He⁺ at 2 bohr from a dielectric, m = 1: finding a lower bound with a short, complete proof

An electron is kept in z > 0 by a hard wall, and is at distance b from a nucleus B of charge 2, fixed on the z axis at z = 2. Its distance from B's mirror image A is a. The medium behind the wall gives each charge an image of −0.2 times that charge. E is the lowest level with angular momentum 1 about the z axis. In atomic units, without the constant Coulomb energy between A and B,
  H = −∇²/2 + V, with V = 2/(5a) − 2/b − 1/(20z).
A large variational calculation gives a computed E, which guides the searches but is not used in the proofs. The task is to prove a lower bound without a basis set, and to find an upper bound.

The configurations are 0 ≤ a − b ≤ 4 ≤ a + b. Let c = (a² + b² − 16)/(2ab), the cosine of the angle between the directions to A and B. Also z = (a² − b²)/8. The lowest state is unique and has no nodes beyond those that its symmetry forces, so it is χ times a function of a and b, where χ = x + iy. As ∇²χ = 0, ∇²(χf) = χΔf, where Δf = ∇²f + 2∇χ·∇f/χ. Then
  |∇a|² = 1, |∇b|² = 1, ∇a·∇b = c, Δa = 4/a, Δb = 4/b.

The local energy of φ = χ exp(−S) is
  W = Hφ/φ = V + ΔS/2 − |∇S|²/2.
For any state ψ of this form, integration by parts gives ⟨ψ|H − W|ψ⟩ = ∫|∇ψ − ψ∇φ/φ|²/2 ≥ 0, so E ≥ inf W (Barta's inequality). Here S must be finite inside the region. It may have cusps, but no kink across a surface, which would add a delta function to W. To be checked by hand, the proof must be short, so allow at most 40 terms in the numerator of W minus a constant, as one fraction in a and b. Limits are for ε → 0⁺. Proved bounds are rounded outwards, the window comes from the printed bounds, and its percentage is rounded up.

A beam search adds simple terms to S one at a time, within that limit, with constants sized from the variational calculation. At each step it keeps up to three forms of S, judged by their gap to the computed E and the length of the numerator, and in all it tries about 45. The steps below retrace the start of the winning form, and show in hindsight that all but the last fall short of the final bound. Each new term is compared with others that are picked afterwards, from those that do clearly worse, or from the best few of those that are too long for the search.

Start with S = αb + βa + γ ln(a² − b²), for which
  W = 2(5β + 1)/(5a) + 2(α − 1)/b − 1/(20z) − 2γa²/(a² − b²)² − 2γb²/(a² − b²)² + 4γabc/(a² − b²)² − (β + 2γa/(a² − b²))²/2 − (α − 2γb/(a² − b²))²/2 − c(α − 2γb/(a² − b²))(β + 2γa/(a² − b²)).
A search over simple configurations finds a few that bound inf W from above.
  At a = 4 + ε, b = ε (at B), εW tends to C₁ = 2α − 2, which must not be negative.
  At a = 1/ε + 2 + 0.5ε, b = 1/ε + 2 − 0.5ε (far away), W tends to W₁ = −α²/2 − αβ − β²/2 − 8γ² − 8γ − 1/5.
  At a = 1/ε + 4, b = 1/ε (far away, on the axis), W tends to W₂ = −α²/2 − αβ − β²/2.
  At a = 3, b = 1 (between A and B), W is W₃ = −α²/2 + αβ + αγ − β²/2 − βγ − γ²/2 + 2α + 2β/3 − γ/2 − 23/12.
So inf W ≤ W₁/30 + 3W₂/5 + 11W₃/30 + 4C₁/29 = −α²/2 − 4αβ/15 + 11αγ/30 − β²/2 − 11βγ/30 − 9γ²/20 + 439α/435 + 11β/45 − 9γ/20 − 51433/52200, which is concave. Whatever the coefficients, that is at most −0.471.

Some candidates for a term δf, with all the coefficients optimized (computed):
  f | terms in the numerator | best δ | inf W
  b²/a | 31 | −0.11 | −0.476
  ln(a² + b²) | 37 | 0.12 | −0.457
  ab/(5 + ab) | 81 | 0.56 | −0.446
  ln(a) | 27 | 0.42 | −0.451
  b²/(5 + b) | 51 | −0.15 | −0.445
  a² | 33 | no gain (meaning under about 1% of what is left to gain)
  (a − b)² | 40 | −0.0011 | −0.496
Another candidate within the limit, ln(a + b), does better at this step. But the winning form has f = ln(a), for which Δf = 3/a², so that S = αb + βa + γ ln(a² − b²) + δ ln(a).
The winning form has two more terms, b²/a and ln(a + b), which raise inf W to about −0.402 (computed). But no short proof is found beyond this step, so stop here.
This step's optimum has α ≈ 1.00, β ≈ −0.0795, γ ≈ −0.184 and δ ≈ 0.422. To leave room to round the coefficients, aim for E ≥ −0.46. No short proof of that is found, so settle for E ≥ −0.47. The best bound proved along the way is E ≥ −0.46, with S = b − a/12 − ln(a² − b²)/6 + ln(a)/2, but its proof is not short enough to check by hand.

Round the coefficients to fractions one at a time, optimizing the rest again. Repeat with larger denominators, and keep the shortest proof found. With S = b − a/20 − ln(a² − b²)/5 + 2 ln(a)/5,
  ∂S/∂a = 2/(5a) − 1/20 − 2a/(5(a² − b²)) = −(8b² + a³ − ab²)/(20a(a² − b²))
  ∂S/∂b = 1 + 2b/(5(a² − b²)) = (2b + 5a² − 5b²)/(5(a² − b²))
  ΔS = 6/(5a²) − 1/(5a) + 4/b + 4a²/(5(a² − b²)²) + 4b²/(5(a² − b²)²) − 8abc/(5(a² − b²)²)
Multiply W + 0.47 by D = 800a²b(a² − b²)², which is positive, one part at a time:
  D(V + 0.47) = −320a⁴b + 320a²b³ − 1600a⁶ + 320a⁵b + 3200a⁴b² − 640a³b³ − 1600a²b⁴ + 320ab⁵ + 376a⁶b − 752a⁴b³ + 376a²b⁵
  DΔS/2 = 5120a²b + 480a⁴b − 960a²b³ + 480b⁵ + 1600a⁶ − 80a⁵b − 3200a⁴b² + 160a³b³ + 1600a²b⁴ − 80ab⁵
  D|∇S|²/2 = b(8b² + a³ − ab²)² − 4(2b + 5a² − 5b²)(8b² + a³ − ab²)(−16 + a² + b²) + 16a²b(2b + 5a² − 5b²)²
    = 1024b³ + 128a³b + 2560a²b² − 128ab³ − 2560b⁴ + 320a⁵ − 640a³b² + 320ab⁴ − 8a⁵b + 160a⁴b² + 16a³b³ − 320a²b⁴ − 8ab⁵ + 160b⁶ − 20a⁷ + 401a⁶b + 20a⁵b² − 802a⁴b³ + 20a³b⁴ + 401a²b⁵ − 20ab⁶
  N = D(W + 0.47) = 5120a²b − 1024b³ − 128a³b − 2560a²b² + 128ab³ + 2560b⁴ − 320a⁵ + 160a⁴b + 640a³b² − 640a²b³ − 320ab⁴ + 480b⁵ + 248a⁵b − 160a⁴b² − 496a³b³ + 320a²b⁴ + 248ab⁵ − 160b⁶ + 20a⁷ − 25a⁶b − 20a⁵b² + 50a⁴b³ − 20a³b⁴ − 25a²b⁵ + 20ab⁶
Put a = 2 + 2v + w and b = 2 − 2v + w, with 0 ≤ v ≤ 1 and w ≥ 0. Then
  N = 32768 − 147456v + 49152w + 423936v² − 274432vw + 24576w² − 198656v³ + 613376v²w − 174080vw² + 4096w³ − 243712v⁴ + 106496v³w + 324608v²w² − 41984vw³ + 133120v⁵ − 197632v⁴w + 199680v³w² + 88576v²w³ − 2560vw⁴ + 133120v⁵w − 4608v⁴w² + 56320v³w³ + 15232v²w⁴ + 33280v⁵w² + 16640v⁴w³ + 1920v³w⁴ + 960v²w⁵
    = 1000w(1 − 5v)²(21 + 10w + 2w²) + 10w(231 + 105w + 16w²)(6 − 7v − 4vw)²/3 + 10000(1 − 5v)²(1 − v) + 6538v³w²(1 − v) + 98816v³w(1 − v)² + 22400v²(1 − v²) + 41200v³(1 − v)³ + 2(1 − v)⁴(5872 + 4760v + 965w² + 88w³) + 16(1 − v²)²(689 + 2575v²) + 432w + 248vw + 46w² + 50646v²w + 7680v³w + 2758v²w² + 200862v³w² + 8960v²w³/3 + 34304v⁵w + 57024v³w³ + 19936v²w⁴/3 + 33280v⁵w² + 16464v⁴w³ + 1920v³w⁴ + 320v²w⁵/3
In the final forms, every term is a product of squares and of factors that are nonnegative in the allowed ranges, so W ≥ −0.47 everywhere, and E ≥ −0.47.

For an upper bound, try ψ = χP exp(−S), with S = α(a + b) and P equal to (a² − b²) times a polynomial. With the parameters optimized (computed), a constant polynomial gives −0.3710.
For one more term in it, 13 candidates are tried. The best, and a few of those that do clearly worse, would give:
  (a + b)²: −0.3716
  (a − b)²: −0.3903
  (a − b)⁴: −0.3880
  b³: −0.3712
Keep (a − b)².

Take S = 3(a + b)/5 and P = (14 + (a − b)²)(a² − b²). By the variational principle E ≤ ⟨WP² + |∇P|²/2⟩/⟨P²⟩, where ⟨X⟩ is the mean of X with weight |χ|² exp(−2S). Here
  W = V + ΔS/2 − |∇S|²/2 = 8/(5a) − 4/(5b) − 1/(20z) − 9(1 + c)/25
  P² = 196a⁴ − 392a²b² + 196b⁴ + 28a⁶ − 56a⁵b − 28a⁴b² + 112a³b³ − 28a²b⁴ − 56ab⁵ + 28b⁶ + a⁸ − 4a⁷b + 4a⁶b² + 4a⁵b³ − 10a⁴b⁴ + 4a³b⁵ + 4a²b⁶ − 4ab⁷ + b⁸
  |∇P|²/2 = 392a² + 392b² − 784abc + 56a⁴(2 − c) − 112a³b(1 + c) − 112ab³(1 + c) + 56b⁴(2 − c) + 336a²b²c + 2a⁶(5 − 4c) + 12a⁵b(c − 2) + 6a⁴b²(1 + 4c) + 8a³b³(2 − 7c) + 6a²b⁴(1 + 4c) + 12ab⁵(c − 2) + 2b⁶(5 − 4c)
Put a = 2(λ + μ) and b = 2(λ − μ). The volume element times |χ|² is proportional to (1 − μ²)(λ² − 1)(λ² − μ²), with μ from 0 to 1 and λ from 1 to ∞. Every integrand is then a polynomial times exp(−kλ), and the integrals Aₙ of λⁿ exp(−kλ) obey Aₙ = A₀ + nAₙ₋₁/k.
With the exact means, ⟨P²⟩ ≈ 56126 and ⟨WP² + |∇P|²/2⟩ ≈ −21885, which proves E ≤ −0.3899.

Together, −0.47 ≤ E ≤ −0.3899, a window of 0.0801. The continuum for this symmetry starts at −0.00125, so the state is bound, and the window is at most 21% of its binding energy.